Which types of cubic operator raise the lower bound

Example 1: Sc(S)H₂⁻ (singlet), in 6-31G

Sc(S)H₂⁻, trigonal planar at the metal. Its nuclei are fixed at these points, in Å:
Sc 0 0 −0.832
S 0 0 1.308
H3 0 1.542 −1.722
H4 0 −1.542 −1.722
We keep 12 electrons in 30 localized RHF/6-31G orbitals, and freeze 28 core electrons. Filled in Hartree–Fock: 1 = σ(Sc–S), 2 = σ(Sc–H3), 3 = σ(Sc–H4), 4 = sp(S), 5 = px(S), 6 = py(S). Empty: 7 = sd(Sc), 8 = dxy(Sc), 9 = dxz(Sc), 10 = dyz(Sc), 11 = σ*(Sc–S), 12 = σ*(H3–Sc–H4). Outer (empty, and beyond the valence shells): 13–24 = s, px, py, pz, px′, py′, pz′, dxy, dyz, dz², dxz, dx²−y² on Sc; 25–28 = s, px, py, pz on S; 29 = s on H3; 30 = s on H4.

H is the Hamiltonian in these orbitals, defined by its integrals rounded to doubles, and E₀ is its lowest singlet energy, in this finite basis and not the continuum. Energies are in millihartree, measured from the Hartree–Fock energy, rounded to −1158.41052 hartree. Hartree–Fock means the solution that our iterations reach, which need not be the lowest. Bounds are proved, rounding errors included, and other numbers are only computed. The bounds are rounded outwards, and the windows between them come from the printed numbers, as do percentages. A solve can stop short of its optimum, usually by under 0.1 millihartree, so two solves of the same program can differ slightly.

A lower bound L comes from a semidefinite program that writes H − L as a sum of squares, plus terms that vanish at this electron number and spin. The P, Q and G conditions supply the squares O†O in which O is a sum of terms a_p a_q (P), of terms a†_p a†_q (Q), or of terms a†_p a_q and a constant (G). The T2′ condition supplies (C + u)†(C + u) + (C + v)(C + v)†, whose three-body parts cancel. Here C is a sum of cubic terms a†_p a_q a_r, and u and v are sums of single annihilators. We use the doublet part of T2′, in which C has spin ½ and is a sum of terms E_pq a_r, where E_pq = a†_p↑ a_q↑ + a†_p↓ a_q↓. The dual program minimizes the energy over one- and two-electron density matrices that give the vanishing terms a zero mean and no allowed square a negative one. No real state need have these relaxed density matrices. A square's mean is a quadratic form in its coefficients, so each condition says that this form's matrix has no negative eigenvalue. To write it, we normal-order the terms with respect to Hartree–Fock, and count distinct products of spin-orbital operators as orthonormal.

An upper bound comes from a trial state, for which we try two or more choices of orbitals and starting point, suggested by a rough solve with T2′, and keep the most promising. Apart from the bound, we compute the state's second-order perturbation correction, from a random sample of its terms if there are too many to sum.

A selected-CI trial state of about 1 million determinants in natural orbitals gives E₀ ≤ −130.2, and second-order perturbation theory would lower its energy by 0.96. P, Q and G give E₀ ≥ −160.8, so the window between the bounds is 30.6 wide.

The whole T2′ matrix has rows for 30³ = 27000 index triples pqr. It gives E₀ ≥ −132.3, a window of 2.1. We now build it up by type, with u and v ranging over all orbitals. We sort the orbitals into classes: d = 20–24 (outer d or f); f = 1–6 (filled); e = 7–12 (empty valence); o = 13–19, 25–30 (other outer). A pattern such as o†do stands for the terms a†_p a_q a_r with p in o, one of q and r in d and the other in o, and ∗ is any orbital. Each round tries adding each of several patterns, and keeps the one that gains most. We stop after 11 rounds, or sooner if we have 94% of the whole matrix's gain or fewer than three candidates.

Before trying a change, we find the lowest and the fifth-lowest eigenvalue of the enlarged T2′ matrix at the present relaxed density matrices, in thousandths. A negative eigenvalue is a violation, and any above −0.05 is shown as 0.

We consider the patterns with at most one ∗. A round's candidates are those that hold under 45% of all triples and would add something, counting as one any that would add the same triples. If that makes 20 or more, we cut them down to those that would add at least 10% to our triples, or at least 2% of all triples. If there are more than twelve candidates, we make a quick estimate of the lowest eigenvalue with each, and try the seven with the lowest estimates, and four others at random.

Round 1. We try 11 of the 66 candidates.
pattern | new triples | lowest eigenvalue | fifth
d†do | 650 | 0 | 0
d†eo | 780 | 0 | 0
d†e∗ | 1620 | 0 | 0
f†de | 360 | 0 | 0
f†f∗ | 1944 | −4.7 | −2.9
f†e∗ | 1944 | −5.1 | −0.7
f†o∗ | 3666 | −10.4 | −1.0
e†f∗ | 1944 | −2.5 | −1.6
o†f∗ | 4212 | −3.5 | −1.8
∗†ff | 1080 | −9.5 | −3.0
∗†fo | 4680 | −4.2 | −1.2
Gains (here and below, from the unrounded bounds), largest first: ∗†ff 8.8, f†o∗ 2.5, o†f∗ 2.4, ∗†fo 1.5, f†f∗ 1.1, e†f∗ 0.39, f†e∗ 0.31, d†do 0.00, d†eo 0.00, d†e∗ 0.00, f†de 0.00.
We add ∗†ff, which makes 1080 triples and gives E₀ ≥ −152.0, a window of 21.8.

Round 2, with ∗†ff. We try 11 of the 61 candidates.
pattern | new triples | lowest eigenvalue | fifth
d†fe | 360 | −0.6 | −0.2
f†do | 780 | −0.1 | 0
f†fe | 432 | −6.9 | −2.6
f†f∗ | 1728 | −8.8 | −4.9
f†e∗ | 1944 | −10.2 | −5.5
f†o∗ | 3666 | −7.1 | −2.7
e†e∗ | 1944 | −5.6 | −2.8
o†f∗ | 3744 | −4.8 | −3.3
o†o∗ | 7943 | −6.3 | −3.1
∗†fe | 2160 | −9.6 | −5.0
∗†fo | 4680 | −6.4 | −3.8
Gains, largest first: ∗†fo 6.5, ∗†fe 5.9, o†f∗ 5.5, o†o∗ 5.4, f†o∗ 4.1, f†f∗ 4.0, e†e∗ 3.3, f†e∗ 2.9, f†fe 1.9, d†fe 0.53, f†do 0.02.
We add ∗†fo, which makes 5760 triples and gives E₀ ≥ −145.5, a window of 15.3.

Round 3, with ∗†ff and ∗†fo. We try 11 of the 39 candidates.
pattern | new triples | lowest eigenvalue | fifth
d†d∗ | 1375 | −0.6 | −0.2
d†o∗ | 2275 | −0.8 | −0.3
f†d∗ | 1650 | −0.5 | −0.1
f†f∗ | 792 | −3.7 | −1.1
f†e∗ | 1944 | −6.7 | −3.4
e†f∗ | 792 | −3.2 | −1.7
e†e∗ | 1944 | −4.6 | −2.9
o†e∗ | 4212 | −3.5 | −2.0
o†oo | 2197 | −0.7 | −0.3
∗†fe | 2160 | −6.0 | −3.8
∗†ee | 1080 | −3.7 | −1.7
Gains, largest first: ∗†fe 7.0, f†e∗ 4.7, o†e∗ 4.7, e†e∗ 3.6, e†f∗ 2.5, f†f∗ 2.0, ∗†ee 1.7, o†oo 0.77, d†o∗ 0.76, d†d∗ 0.57, f†d∗ 0.42.
We add ∗†fe, which makes 7920 triples and gives E₀ ≥ −138.5, a window of 8.3.

Round 4, with ∗†ff, ∗†fo and ∗†fe. We try 11 of the 33 candidates.
pattern | new triples | lowest eigenvalue | fifth
f†d∗ | 1650 | −0.5 | −0.2
f†e∗ | 1512 | −2.6 | −1.9
f†o∗ | 2730 | −1.8 | −0.9
e†e∗ | 1512 | −0.8 | −0.6
o†eo | 2028 | −1.5 | −0.7
o†e∗ | 3276 | −2.2 | −1.1
o†o∗ | 5915 | −2.1 | −0.9
∗†df | 1800 | −0.5 | −0.3
∗†de | 1800 | −0.3 | −0.2
∗†ee | 1080 | −1.0 | −0.9
∗†eo | 4680 | −2.1 | −1.4
Gains, largest first: f†e∗ 2.3, ∗†eo 2.2, f†o∗ 2.0, o†o∗ 1.9, o†e∗ 1.8, ∗†ee 1.2, o†eo 1.1, e†e∗ 0.97, ∗†df 0.81, f†d∗ 0.72, ∗†de 0.47.
We add f†e∗, which makes 9432 triples and gives E₀ ≥ −136.2, a window of 6.0.

Round 5, with ∗†ff, ∗†fo, ∗†fe and f†e∗. We try 11 of the 31 candidates.
pattern | new triples | lowest eigenvalue | fifth
d†eo | 780 | −0.3 | −0.2
d†o∗ | 2275 | −0.4 | −0.3
f†d∗ | 1290 | −0.4 | −0.2
f†oo | 1014 | −0.9 | −0.4
f†o∗ | 1794 | −1.5 | −0.5
o†eo | 2028 | −0.4 | −0.3
o†e∗ | 3276 | −0.6 | −0.5
o†oo | 2197 | −0.2 | −0.1
o†o∗ | 5915 | −0.6 | −0.5
∗†eo | 3744 | −0.7 | −0.5
∗†oo | 5070 | −1.0 | −0.5
Gains, largest first: f†o∗ 1.5, ∗†oo 1.4, o†o∗ 1.1, f†oo 0.95, o†e∗ 0.91, ∗†eo 0.90, f†d∗ 0.61, o†eo 0.58, d†o∗ 0.43, o†oo 0.43, d†eo 0.21.
We add f†o∗, which makes 11226 triples and gives E₀ ≥ −134.7, a window of 4.5.

Round 6, with ∗†ff, ∗†fo, ∗†fe, f†e∗ and f†o∗. We try 11 of the 27 candidates.
pattern | new triples | lowest eigenvalue | fifth
d†do | 650 | −0.1 | 0
d†d∗ | 1375 | −0.3 | −0.2
d†eo | 780 | −0.2 | −0.1
d†e∗ | 1260 | −0.2 | −0.2
d†oo | 845 | −0.1 | −0.1
d†o∗ | 2275 | −0.3 | −0.2
e†do | 780 | 0 | 0
e†oo | 1014 | −0.1 | 0
e†o∗ | 2730 | −0.2 | −0.1
o†de | 780 | 0 | 0
∗†de | 1440 | −0.1 | −0.1
Gains, largest first: e†o∗ 0.45, d†d∗ 0.31, d†o∗ 0.31, d†e∗ 0.27, d†eo 0.17, ∗†de 0.15, e†oo 0.14, d†oo 0.09, d†do 0.08, o†de 0.06, e†do 0.05.
We add e†o∗, which makes 13956 triples and gives E₀ ≥ −134.3, a window of 4.1.

Round 7, with ∗†ff, ∗†fo, ∗†fe, f†e∗, f†o∗ and e†o∗. We try 11 of the 23 candidates.
pattern | new triples | lowest eigenvalue | fifth
d†do | 650 | −0.1 | 0
d†d∗ | 1375 | −0.3 | −0.2
d†eo | 780 | −0.1 | −0.1
d†e∗ | 1260 | −0.1 | −0.1
d†oo | 845 | −0.1 | 0
d†o∗ | 2275 | −0.2 | −0.1
e†d∗ | 870 | −0.2 | −0.1
e†e∗ | 576 | −0.3 | −0.1
∗†dd | 750 | −0.2 | −0.1
∗†de | 1440 | −0.1 | 0
∗†do | 2340 | −0.1 | −0.1
Gains, largest first: e†d∗ 0.34, d†d∗ 0.28, d†o∗ 0.28, e†e∗ 0.27, ∗†dd 0.24, d†e∗ 0.21, d†eo 0.13, ∗†de 0.13, ∗†do 0.11, d†do 0.05, d†oo 0.05.
We add e†d∗, which makes 14826 triples and gives E₀ ≥ −133.9, a window of 3.7.

So 55% of the triples gain 26.9 of the possible 28.5, or 94%.

Example 2: the molecule AlH₃S (SMILES [AlH2][SH]), in 6-31G

The definitions and methods carry over from above, with every symbol now referring to this example.

The molecule AlH₃S (SMILES [AlH2][SH]). Its nuclei are fixed at these points, in Å:
Al 1.113 0.004 0
S −1.068 −0.082 0
H3 1.903 0.01 1.318
H4 1.903 0.01 −1.318
H5 −1.196 1.243 0
We keep 12 electrons in 22 localized RHF/6-31G orbitals, and freeze 20 core electrons. Filled in Hartree–Fock: 1 = σ(Al–S), 2 = σ(Al–H3), 3 = σ(Al–H4), 4 = sp(S), 5 = pz(S), 6 = σ(S–H5). Empty: 7 = p(Al), 8 = σ*(Al–S), 9 = σ*(Al–H3), 10 = σ*(Al–H4), 11 = σ*(S–H5). Outer (empty, and beyond the valence shells): 12–15 = s, px, py, pz on Al; 16–19 = s, px, py, pz on S; 20 = s on H3; 21 = s on H4; 22 = s on H5.

Energies are in millihartree, measured from the Hartree–Fock energy, rounded to −641.11051 hartree.

A selected-CI trial state of about 1 million determinants in localized orbitals gives E₀ ≤ −111.5, and second-order perturbation theory would lower its energy by 0.19. P, Q and G give E₀ ≥ −144.4, so the window between the bounds is 32.9 wide.

The whole T2′ matrix has rows for 22³ = 10648 index triples pqr. It gives E₀ ≥ −112.6, a window of 1.1. We now build it up by type, with u and v ranging over all orbitals. We sort the orbitals into classes: n = 4, 5 (filled, on one atom); f = 1–3, 6 (other filled); e = 7–11 (empty valence); o = 12–22 (outer). A pattern such as o†no stands for the terms a†_p a_q a_r with p in o, one of q and r in n and the other in o, and ∗ is any orbital. Each round tries adding each of several patterns, and keeps the one that gains most per new triple.

We consider the patterns with at most one ∗. If there are more than twelve candidates, we make a quick estimate of the lowest eigenvalue with each, and try the seven with the lowest ratio of that to (new triples)^0.6, and four others at random.

Round 1. We try 11 of the 66 candidates.
pattern | new triples | lowest eigenvalue | fifth
n†nf | 32 | 0 | 0
f†ne | 80 | 0 | 0
f†n∗ | 336 | −0.4 | 0
f†fe | 160 | −2.5 | −1.5
f†ee | 100 | −4.1 | 0
f†e∗ | 780 | −10.1 | −3.0
e†no | 220 | 0 | 0
e†ff | 80 | −3.3 | 0
e†f∗ | 800 | −6.8 | −3.7
∗†ff | 352 | −5.1 | −0.6
∗†ee | 550 | −6.7 | −1.4
Gains (here and below, from the unrounded bounds), largest first: e†f∗ 2.5, f†e∗ 1.7, ∗†ff 1.2, ∗†ee 0.73, e†ff 0.27, f†ee 0.20, f†fe 0.15, n†nf 0.00, f†ne 0.00, f†n∗ 0.00, e†no 0.00.
We add ∗†ff, which makes 352 triples and gives E₀ ≥ −143.3, a window of 31.8.

Round 2, with ∗†ff. We try 11 of the 57 candidates.
pattern | new triples | lowest eigenvalue | fifth
n†ne | 40 | −4.6 | −1.6
f†ee | 100 | −10.4 | −3.4
f†e∗ | 780 | −14.7 | −7.0
e†nf | 80 | −6.4 | −1.7
e†fe | 200 | −4.5 | −2.8
e†ee | 125 | −6.2 | −2.8
o†n∗ | 924 | −3.5 | −1.4
o†ee | 275 | −1.8 | −0.4
∗†nf | 352 | −9.6 | −3.8
∗†no | 968 | −1.7 | −0.9
∗†ee | 550 | −12.6 | −5.8
Gains, largest first: ∗†nf 4.7, f†e∗ 4.5, ∗†ee 3.2, e†nf 2.2, o†n∗ 1.8, n†ne 1.6, e†ee 1.4, f†ee 1.1, e†fe 1.1, ∗†no 0.81, o†ee 0.36.
We add n†ne, which makes 392 triples and gives E₀ ≥ −141.6, a window of 30.1.

Round 3, with ∗†ff and n†ne. We try 11 of the 56 candidates.
pattern | new triples | lowest eigenvalue | fifth
n†oo | 242 | −0.3 | 0
f†fe | 160 | −4.9 | −3.4
f†ee | 100 | −8.7 | −2.9
f†e∗ | 780 | −12.5 | −6.2
e†nf | 80 | −5.2 | −2.1
e†ee | 125 | −4.7 | −2.3
o†n∗ | 924 | −3.2 | −1.4
∗†nn | 88 | −2.0 | −0.3
∗†nf | 352 | −8.1 | −4.0
∗†fo | 1936 | −3.0 | −1.6
∗†ee | 550 | −10.7 | −5.0
Gains, largest first: ∗†nf 5.7, f†e∗ 4.4, ∗†ee 2.9, e†nf 2.7, o†n∗ 2.7, ∗†fo 1.9, f†fe 1.7, e†ee 1.1, f†ee 0.95, ∗†nn 0.95, n†oo 0.03.
We add e†nf, which makes 472 triples and gives E₀ ≥ −139.0, a window of 27.5.

Round 4, with ∗†ff, n†ne and e†nf. We try 11 of the 54 candidates.
pattern | new triples | lowest eigenvalue | fifth
n†fe | 80 | −2.6 | −1.1
f†n∗ | 336 | −2.6 | −1.5
f†fe | 160 | −4.5 | −3.2
f†ee | 100 | −7.5 | −2.0
f†e∗ | 780 | −11.0 | −4.7
e†ee | 125 | −3.6 | −1.8
e†o∗ | 1815 | −2.5 | −1.7
o†ee | 275 | −1.5 | −0.8
∗†nn | 88 | −3.4 | −0.9
∗†fe | 880 | −6.3 | −5.0
∗†ee | 550 | −9.1 | −4.0
Gains, largest first: ∗†fe 4.4, f†e∗ 3.5, ∗†nn 2.6, ∗†ee 2.4, e†o∗ 1.9, f†fe 1.4, f†n∗ 1.1, e†ee 0.85, f†ee 0.75, n†fe 0.66, o†ee 0.61.
We add ∗†nn, which makes 560 triples and gives E₀ ≥ −136.4, a window of 24.9.

Round 5, with ∗†ff, n†ne, e†nf and ∗†nn. We try 11 of the 52 candidates.
pattern | new triples | lowest eigenvalue | fifth
f†fe | 160 | −4.4 | −2.9
f†ee | 100 | −6.9 | −1.4
f†e∗ | 780 | −10.3 | −4.6
f†oo | 484 | −0.5 | 0
e†fe | 200 | −4.4 | −2.6
e†ee | 125 | −3.8 | −1.9
e†o∗ | 1815 | −2.4 | −1.7
o†nf | 176 | −4.0 | −1.5
o†n∗ | 880 | −4.2 | −2.1
∗†nf | 272 | −5.1 | −2.5
∗†ee | 550 | −8.5 | −3.9
Gains, largest first: o†n∗ 6.3, ∗†nf 6.0, o†nf 4.8, f†e∗ 4.0, ∗†ee 2.2, f†fe 2.1, e†o∗ 2.0, e†fe 1.8, e†ee 0.79, f†ee 0.70, f†oo 0.07.
We add o†nf, which makes 736 triples and gives E₀ ≥ −131.6, a window of 20.1.

Round 6, with ∗†ff, n†ne, e†nf, ∗†nn and o†nf. We try 11 of the 50 candidates.
pattern | new triples | lowest eigenvalue | fifth
f†ne | 80 | −0.4 | −0.2
f†fe | 160 | −4.3 | −3.0
f†fo | 352 | −0.9 | −0.4
f†ee | 100 | −7.0 | −1.3
f†e∗ | 780 | −10.3 | −4.6
e†fe | 200 | −4.5 | −2.8
e†ee | 125 | −4.0 | −2.0
o†fo | 968 | −1.4 | −1.0
o†o∗ | 3993 | −3.3 | −2.0
∗†nf | 96 | −3.0 | −1.6
∗†ee | 550 | −8.8 | −3.9
Gains, largest first: f†e∗ 3.7, o†o∗ 3.3, e†fe 2.3, ∗†ee 2.1, f†fe 2.0, ∗†nf 1.2, o†fo 0.93, e†ee 0.90, f†ee 0.77, f†fo 0.74, f†ne 0.31.
We add f†fe, which makes 896 triples and gives E₀ ≥ −129.5, a window of 18.0.

Round 7, with ∗†ff, n†ne, e†nf, ∗†nn, o†nf and f†fe. We try 11 of the 46 candidates.
pattern | new triples | lowest eigenvalue | fifth
n†fo | 176 | −0.5 | −0.1
n†f∗ | 288 | −2.3 | −1.2
n†o∗ | 726 | −2.3 | −0.6
f†fo | 352 | −1.2 | −0.6
f†ee | 100 | −4.0 | −0.4
f†e∗ | 620 | −6.5 | −1.4
e†fe | 200 | −2.2 | −1.5
e†ee | 125 | −2.6 | −1.3
∗†nf | 96 | −1.9 | −1.1
∗†fo | 1936 | −2.5 | −1.4
∗†ee | 550 | −5.4 | −2.2
Gains, largest first: ∗†fo 2.8, e†fe 1.9, ∗†ee 1.9, f†e∗ 1.7, n†f∗ 1.5, n†o∗ 1.5, ∗†nf 1.1, f†fo 0.92, e†ee 0.84, f†ee 0.46, n†fo 0.29.
We add ∗†nf, which makes 992 triples and gives E₀ ≥ −128.4, a window of 16.9.

Round 8, with ∗†ff, n†ne, e†nf, ∗†nn, o†nf, f†fe and ∗†nf. We try 11 of the 43 candidates.
pattern | new triples | lowest eigenvalue | fifth
n†o∗ | 726 | −2.0 | −0.5
f†no | 176 | −0.3 | −0.1
f†ee | 100 | −3.9 | −0.4
f†e∗ | 620 | −6.6 | −1.4
e†n∗ | 320 | −1.4 | −1.0
e†fe | 200 | −2.4 | −1.6
e†f∗ | 640 | −3.3 | −2.0
e†ee | 125 | −2.5 | −1.3
e†e∗ | 975 | −4.3 | −3.1
o†f∗ | 1408 | −2.2 | −1.5
∗†ee | 550 | −5.3 | −2.1
Gains, largest first: e†e∗ 3.8, e†f∗ 3.4, o†f∗ 2.1, e†fe 1.9, f†e∗ 1.9, ∗†ee 1.9, n†o∗ 1.4, e†n∗ 0.91, e†ee 0.83, f†ee 0.52, f†no 0.23.
We add e†fe, which makes 1192 triples and gives E₀ ≥ −126.5, a window of 15.0.

Round 9, with ∗†ff, n†ne, e†nf, ∗†nn, o†nf, f†fe, ∗†nf and e†fe. We try 11 of the 39 candidates.
pattern | new triples | lowest eigenvalue | fifth
n†f∗ | 256 | −1.4 | −0.6
n†e∗ | 350 | −1.5 | −0.6
f†n∗ | 256 | −0.7 | −0.5
f†e∗ | 620 | −5.4 | −1.4
e†n∗ | 320 | −1.8 | −1.1
e†fo | 440 | −2.0 | −1.0
e†ee | 125 | −1.5 | −0.7
e†e∗ | 775 | −2.1 | −1.6
o†oo | 1331 | −1.1 | −0.5
∗†ne | 400 | −2.2 | −1.3
∗†ee | 550 | −3.2 | −1.7
Gains, largest first: f†e∗ 2.1, e†e∗ 1.9, ∗†ee 1.6, ∗†ne 1.5, e†fo 1.4, e†n∗ 1.3, n†e∗ 1.0, o†oo 0.85, n†f∗ 0.76, e†ee 0.68, f†n∗ 0.58.
We add e†ee, which makes 1317 triples and gives E₀ ≥ −125.9, a window of 14.4.

Round 10, with ∗†ff, n†ne, e†nf, ∗†nn, o†nf, f†fe, ∗†nf, e†fe and e†ee. We try 11 of the 38 candidates.
pattern | new triples | lowest eigenvalue | fifth
n†f∗ | 256 | −1.5 | −0.6
f†e∗ | 620 | −4.8 | −1.1
e†no | 220 | −1.0 | −0.5
e†n∗ | 320 | −1.5 | −1.0
e†fo | 440 | −1.9 | −0.8
o†no | 484 | −1.9 | −0.8
o†n∗ | 704 | −2.3 | −1.2
o†f∗ | 1408 | −2.3 | −1.8
o†e∗ | 2145 | −2.7 | −2.0
∗†ne | 400 | −2.0 | −1.2
∗†ee | 425 | −2.6 | −0.7
Gains, largest first: o†e∗ 4.1, o†f∗ 3.0, o†n∗ 2.4, f†e∗ 1.9, ∗†ne 1.5, e†fo 1.4, e†n∗ 1.3, o†no 1.3, ∗†ee 0.94, n†f∗ 0.73, e†no 0.69.
We add e†n∗, which makes 1637 triples and gives E₀ ≥ −124.6, a window of 13.1.

Round 11, with ∗†ff, n†ne, e†nf, ∗†nn, o†nf, f†fe, ∗†nf, e†fe, e†ee and e†n∗. We try 11 of the 35 candidates.
pattern | new triples | lowest eigenvalue | fifth
n†fo | 176 | −0.3 | −0.1
n†e∗ | 350 | −1.4 | −0.4
n†o∗ | 726 | −1.9 | −0.7
f†e∗ | 620 | −4.5 | −1.1
f†oo | 484 | −1.0 | −0.4
e†fo | 440 | −1.8 | −0.8
o†ne | 220 | −1.1 | −0.6
o†no | 484 | −1.9 | −1.0
o†n∗ | 704 | −2.4 | −1.3
o†f∗ | 1408 | −2.2 | −1.7
∗†ee | 425 | −2.5 | −0.6
Gains, largest first: o†f∗ 3.2, o†n∗ 2.4, f†e∗ 2.0, n†o∗ 1.9, e†fo 1.5, o†no 1.5, ∗†ee 1.1, n†e∗ 0.90, o†ne 0.80, f†oo 0.64, n†fo 0.28.
We add o†ne, which makes 1857 triples and gives E₀ ≥ −123.8, a window of 12.3.

So 17% of the triples gain 20.6 of the possible 31.8, or 65%.

Example 3: the sulfonium ion with its S–H2, S–H3 and S–H4 bonds stretched to 1.80 Å, in cc-pVDZ

The definitions and methods carry over from above, with every symbol now referring to this example.

The sulfonium ion (H₃S⁺, SMILES [SH3+]), with its S–H2, S–H3 and S–H4 bonds stretched from 1.36 to 1.80 Å. Its nuclei are fixed at these points, in Å:
S 0 0.153 0
H2 −0.758 −0.816 −1.313
H3 1.517 −0.816 0
H4 −0.758 −0.816 1.313
We keep 8 electrons in 28 localized RHF/cc-pVDZ orbitals, and freeze 10 core electrons. Filled in Hartree–Fock: 1 = s(S), 2 = σ(S–H2), 3 = σ(S–H3), 4 = σ(S–H4). Empty: 5 = σ*(S–H2), 6 = σ*(S–H3), 7 = σ*(S–H4). Outer (empty, and beyond the valence shells): 8–16 = s, px, py, pz, dxy, dyz, dz², dxz, dx²−y² on S; 17–20 = s, px, py, pz on H2; 21–24 = s, px, py, pz on H3; 25–28 = s, px, py, pz on H4.

Energies are in millihartree, measured from the Hartree–Fock energy, rounded to −398.81221 hartree.

A selected-CI trial state of about 1.1 million determinants in localized orbitals gives E₀ ≤ −207.9, and second-order perturbation theory would lower its energy by 0.40. P, Q and G give E₀ ≥ −253.6, so the window between the bounds is 45.7 wide.

The whole T2′ matrix has rows for 28³ = 21952 index triples pqr. It gives E₀ ≥ −210.1, a window of 2.2. We now build it up by type, with u and v ranging over all orbitals. We sort the orbitals into classes: n = 1 (filled, on one atom); f = 2–4 (other filled); e = 5–7 (empty valence); o = 8–28 (outer). A pattern such as o†no stands for the terms a†_p a_q a_r with p in o, one of q and r in n and the other in o, and ∗ is any orbital. Each round tries adding each of several patterns, and keeps the one that gains most per new triple.

We consider the patterns with at most one ∗. If there are more than twelve candidates, we make a quick estimate of the lowest eigenvalue with each, and try the seven with the lowest ratio of that to (new triples)^0.6, and four others at random.

Round 1. We try 11 of the 64 candidates.
pattern | new triples | lowest eigenvalue | fifth
f†nf | 18 | 0 | 0
f†e∗ | 477 | −4.0 | 0
f†o∗ | 2205 | −4.7 | 0
e†n∗ | 165 | 0 | 0
e†f∗ | 477 | −2.6 | −0.8
e†e∗ | 477 | −1.4 | 0
o†fo | 2646 | −2.7 | −2.0
∗†ne | 168 | 0 | 0
∗†ff | 252 | −3.3 | 0
∗†fe | 504 | −2.3 | 0
∗†eo | 3528 | −2.7 | −1.7
Gains (here and below, from the unrounded bounds), largest first: o†fo 0.47, f†o∗ 0.39, ∗†eo 0.39, ∗†ff 0.34, f†e∗ 0.20, e†f∗ 0.13, ∗†fe 0.13, f†nf 0.00, e†n∗ 0.00, e†e∗ 0.00, ∗†ne 0.00.
We add ∗†ff, which makes 252 triples and gives E₀ ≥ −253.2, a window of 45.3.

Round 2, with ∗†ff. We try 11 of the 47 candidates.
pattern | new triples | lowest eigenvalue | fifth
n†n∗ | 55 | −2.0 | −0.1
f†e∗ | 477 | −8.0 | −2.5
e†n∗ | 165 | −4.2 | −0.9
e†fe | 54 | −4.1 | −1.1
e†eo | 378 | −1.2 | 0
e†o∗ | 2205 | −2.3 | −0.1
o†nf | 126 | −3.3 | −0.1
o†fe | 378 | −1.1 | −0.1
o†fo | 2646 | −2.9 | −1.9
∗†nn | 28 | −2.4 | 0
∗†nf | 168 | −7.6 | −3.0
Gains, largest first: ∗†nf 5.9, e†n∗ 2.5, f†e∗ 1.6, o†nf 1.6, o†fo 0.84, e†o∗ 0.74, ∗†nn 0.59, e†fe 0.48, o†fe 0.44, n†n∗ 0.41, e†eo 0.32.
We add ∗†nf, which makes 420 triples and gives E₀ ≥ −247.3, a window of 39.4.

Round 3, with ∗†ff and ∗†nf. We try 11 of the 42 candidates.
pattern | new triples | lowest eigenvalue | fifth
n†n∗ | 49 | −4.4 | −0.3
n†f∗ | 144 | −1.3 | −0.3
n†e∗ | 159 | −4.7 | −2.0
f†fe | 54 | −1.9 | −0.6
f†e∗ | 477 | −8.0 | −3.1
e†n∗ | 147 | −5.2 | −1.2
e†fe | 54 | −3.8 | −1.9
e†fo | 378 | −3.4 | −0.3
o†n∗ | 1029 | −4.3 | −2.1
∗†ne | 168 | −5.1 | −1.5
∗†fe | 504 | −5.7 | −4.0
Gains, largest first: o†n∗ 5.8, ∗†fe 4.9, f†e∗ 2.4, ∗†ne 2.4, e†n∗ 2.2, n†n∗ 1.9, n†e∗ 1.3, e†fe 0.87, e†fo 0.63, f†fe 0.59, n†f∗ 0.43.
We add n†n∗, which makes 469 triples and gives E₀ ≥ −245.4, a window of 37.5.

Round 4, with ∗†ff, ∗†nf and n†n∗. We try 11 of the 40 candidates.
pattern | new triples | lowest eigenvalue | fifth
n†fo | 126 | −0.5 | −0.4
f†fe | 54 | −3.9 | −0.7
f†eo | 378 | −5.2 | 0
f†e∗ | 477 | −8.7 | −4.3
e†n∗ | 147 | −3.2 | −0.8
e†fe | 54 | −4.1 | −2.1
e†f∗ | 432 | −6.1 | −2.7
e†eo | 378 | −1.0 | −0.4
o†no | 882 | −1.9 | −0.4
∗†fe | 504 | −6.2 | −4.9
∗†fo | 3528 | −6.6 | −1.9
Gains, largest first: ∗†fo 5.8, ∗†fe 5.7, f†e∗ 3.2, e†f∗ 2.7, e†n∗ 2.0, e†fe 1.1, o†no 1.0, f†eo 0.87, e†eo 0.68, f†fe 0.65, n†fo 0.54.
We add e†fe, which makes 523 triples and gives E₀ ≥ −244.4, a window of 36.5.

Round 5, with ∗†ff, ∗†nf, n†n∗ and e†fe. We try 11 of the 38 candidates.
pattern | new triples | lowest eigenvalue | fifth
n†eo | 126 | −2.5 | −0.1
n†e∗ | 153 | −3.1 | −1.6
f†eo | 378 | −6.9 | −0.1
f†e∗ | 477 | −10.0 | −2.5
f†o∗ | 2205 | −11.6 | −1.8
e†n∗ | 147 | −3.0 | −2.3
e†fo | 378 | −5.6 | −0.7
e†oo | 1323 | −1.0 | −0.3
o†ee | 189 | −2.1 | −0.9
o†oo | 9261 | −2.4 | −1.6
∗†ne | 162 | −3.1 | −1.5
Gains, largest first: f†o∗ 5.3, o†oo 5.1, f†e∗ 3.8, e†n∗ 2.3, ∗†ne 2.0, f†eo 1.6, e†fo 1.6, o†ee 1.5, n†e∗ 0.86, e†oo 0.65, n†eo 0.30.
We add e†n∗, which makes 670 triples and gives E₀ ≥ −242.0, a window of 34.1.

Round 6, with ∗†ff, ∗†nf, n†n∗, e†fe and e†n∗. We try 11 of the 35 candidates.
pattern | new triples | lowest eigenvalue | fifth
n†f∗ | 144 | −2.2 | −0.3
n†eo | 126 | −2.2 | −0.1
n†e∗ | 153 | −2.7 | −1.6
n†oo | 441 | −1.8 | 0
f†eo | 378 | −7.3 | −0.7
f†e∗ | 477 | −10.1 | −1.8
f†oo | 1323 | −2.2 | −0.2
f†o∗ | 2205 | −11.1 | −2.0
e†fo | 378 | −5.5 | −0.9
e†eo | 378 | −0.8 | −0.4
∗†fe | 450 | −3.4 | −2.3
Gains, largest first: f†o∗ 5.6, ∗†fe 5.2, f†e∗ 4.4, f†eo 2.3, e†fo 2.0, n†f∗ 1.0, n†e∗ 0.97, f†oo 0.92, e†eo 0.55, n†oo 0.39, n†eo 0.31.
We add ∗†fe, which makes 1120 triples and gives E₀ ≥ −236.8, a window of 28.9.

Round 7, with ∗†ff, ∗†nf, n†n∗, e†fe, e†n∗ and ∗†fe. We try 11 of the 30 candidates.
pattern | new triples | lowest eigenvalue | fifth
n†fo | 126 | −0.5 | −0.2
n†eo | 126 | −1.8 | −0.1
n†e∗ | 135 | −2.3 | −0.1
f†eo | 378 | −5.5 | −0.1
f†e∗ | 423 | −6.6 | −0.9
e†fo | 378 | −5.2 | −1.1
e†eo | 378 | −0.4 | −0.2
e†e∗ | 405 | −0.7 | −0.3
o†ne | 126 | −1.7 | −0.4
∗†ne | 144 | −1.8 | −0.8
∗†fo | 3528 | −6.9 | −2.5
Gains, largest first: ∗†fo 8.2, f†e∗ 3.7, e†fo 2.8, ∗†ne 2.3, f†eo 2.2, o†ne 1.1, n†fo 0.62, e†e∗ 0.58, n†e∗ 0.56, e†eo 0.43, n†eo 0.37.
We add ∗†ne, which makes 1264 triples and gives E₀ ≥ −234.5, a window of 26.6.

Round 8, with ∗†ff, ∗†nf, n†n∗, e†fe, e†n∗, ∗†fe and ∗†ne. We try 11 of the 25 candidates.
pattern | new triples | lowest eigenvalue | fifth
n†e∗ | 135 | −2.0 | −0.1
n†o∗ | 693 | −4.1 | −0.2
f†n∗ | 129 | −0.5 | −0.1
f†eo | 378 | −5.2 | −0.1
f†e∗ | 405 | −5.9 | −0.8
f†oo | 1323 | −1.6 | −0.1
f†o∗ | 2205 | −8.7 | −1.3
e†fo | 378 | −3.0 | −0.8
e†o∗ | 2079 | −3.2 | −1.3
o†n∗ | 903 | −3.3 | −1.6
∗†ee | 252 | −2.4 | −1.3
Gains, largest first: o†n∗ 9.0, f†o∗ 5.4, e†o∗ 3.1, f†e∗ 2.6, f†eo 2.2, e†fo 2.2, ∗†ee 2.2, n†o∗ 1.9, f†oo 1.1, f†n∗ 0.64, n†e∗ 0.63.
We add o†n∗, which makes 2167 triples and gives E₀ ≥ −225.5, a window of 17.6.

Round 9, with ∗†ff, ∗†nf, n†n∗, e†fe, e†n∗, ∗†fe, ∗†ne and o†n∗. We try 11 of the 19 candidates.
pattern | new triples | lowest eigenvalue | fifth
n†o∗ | 693 | −2.5 | −0.9
f†fo | 378 | −0.3 | −0.2
f†eo | 378 | −4.0 | −0.5
f†e∗ | 405 | −4.6 | −0.7
f†oo | 1323 | −1.1 | −0.2
f†o∗ | 2205 | −6.7 | −1.0
e†fo | 378 | −2.7 | −0.9
e†eo | 378 | −0.2 | −0.2
e†o∗ | 2079 | −3.0 | −1.1
∗†ee | 252 | −1.5 | −1.2
∗†eo | 3528 | −5.3 | −1.7
Gains, largest first: f†o∗ 4.4, ∗†eo 4.3, e†o∗ 3.1, f†e∗ 2.2, e†fo 2.2, f†eo 1.8, ∗†ee 1.6, n†o∗ 1.3, f†fo 1.1, f†oo 0.84, e†eo 0.40.
We add ∗†ee, which makes 2419 triples and gives E₀ ≥ −223.9, a window of 16.0.

Round 10, with ∗†ff, ∗†nf, n†n∗, e†fe, e†n∗, ∗†fe, ∗†ne, o†n∗ and ∗†ee. We try 11 of the 15 candidates.
pattern | new triples | lowest eigenvalue | fifth
n†o∗ | 693 | −3.0 | −0.7
f†fo | 378 | −0.3 | −0.2
f†eo | 378 | −3.7 | −0.3
f†oo | 1323 | −1.1 | −0.1
f†o∗ | 2205 | −6.8 | −0.9
e†fo | 378 | −2.4 | −0.7
e†o∗ | 2079 | −2.7 | −1.0
o†fo | 2646 | −3.8 | −1.6
o†eo | 2646 | −2.3 | −1.3
∗†fo | 3528 | −4.4 | −2.1
∗†eo | 3528 | −5.3 | −2.1
Gains, largest first: ∗†fo 7.0, f†o∗ 4.9, ∗†eo 4.6, o†fo 4.2, e†o∗ 2.7, o†eo 2.1, e†fo 2.0, f†eo 2.0, n†o∗ 1.4, f†fo 1.0, f†oo 0.85.
We add e†fo, which makes 2797 triples and gives E₀ ≥ −221.9, a window of 14.0.

Round 11, with ∗†ff, ∗†nf, n†n∗, e†fe, e†n∗, ∗†fe, ∗†ne, o†n∗, ∗†ee and e†fo. We try 11 of the 19 candidates.
pattern | new triples | lowest eigenvalue | fifth
n†fo | 126 | −0.4 | 0
n†eo | 126 | −0.7 | −0.3
n†o∗ | 693 | −3.1 | −0.8
f†nn | 3 | −0.7 | 0
f†n∗ | 129 | −0.8 | −0.1
f†eo | 378 | −2.6 | −0.3
f†oo | 1323 | −1.2 | −0.1
f†o∗ | 2205 | −5.5 | −0.7
e†oo | 1323 | −0.1 | 0
o†fo | 2646 | −3.8 | −1.6
∗†fo | 3150 | −3.9 | −1.7
Gains, largest first: ∗†fo 5.1, f†o∗ 4.7, o†fo 3.9, f†eo 1.6, n†o∗ 1.5, f†n∗ 1.2, f†oo 1.1, f†nn 0.76, n†eo 0.50, n†fo 0.31, e†oo 0.25.
We add f†nn, which makes 2800 triples and gives E₀ ≥ −221.2, a window of 13.3.

So 13% of the triples gain 32.4 of the possible 43.5, or 74%.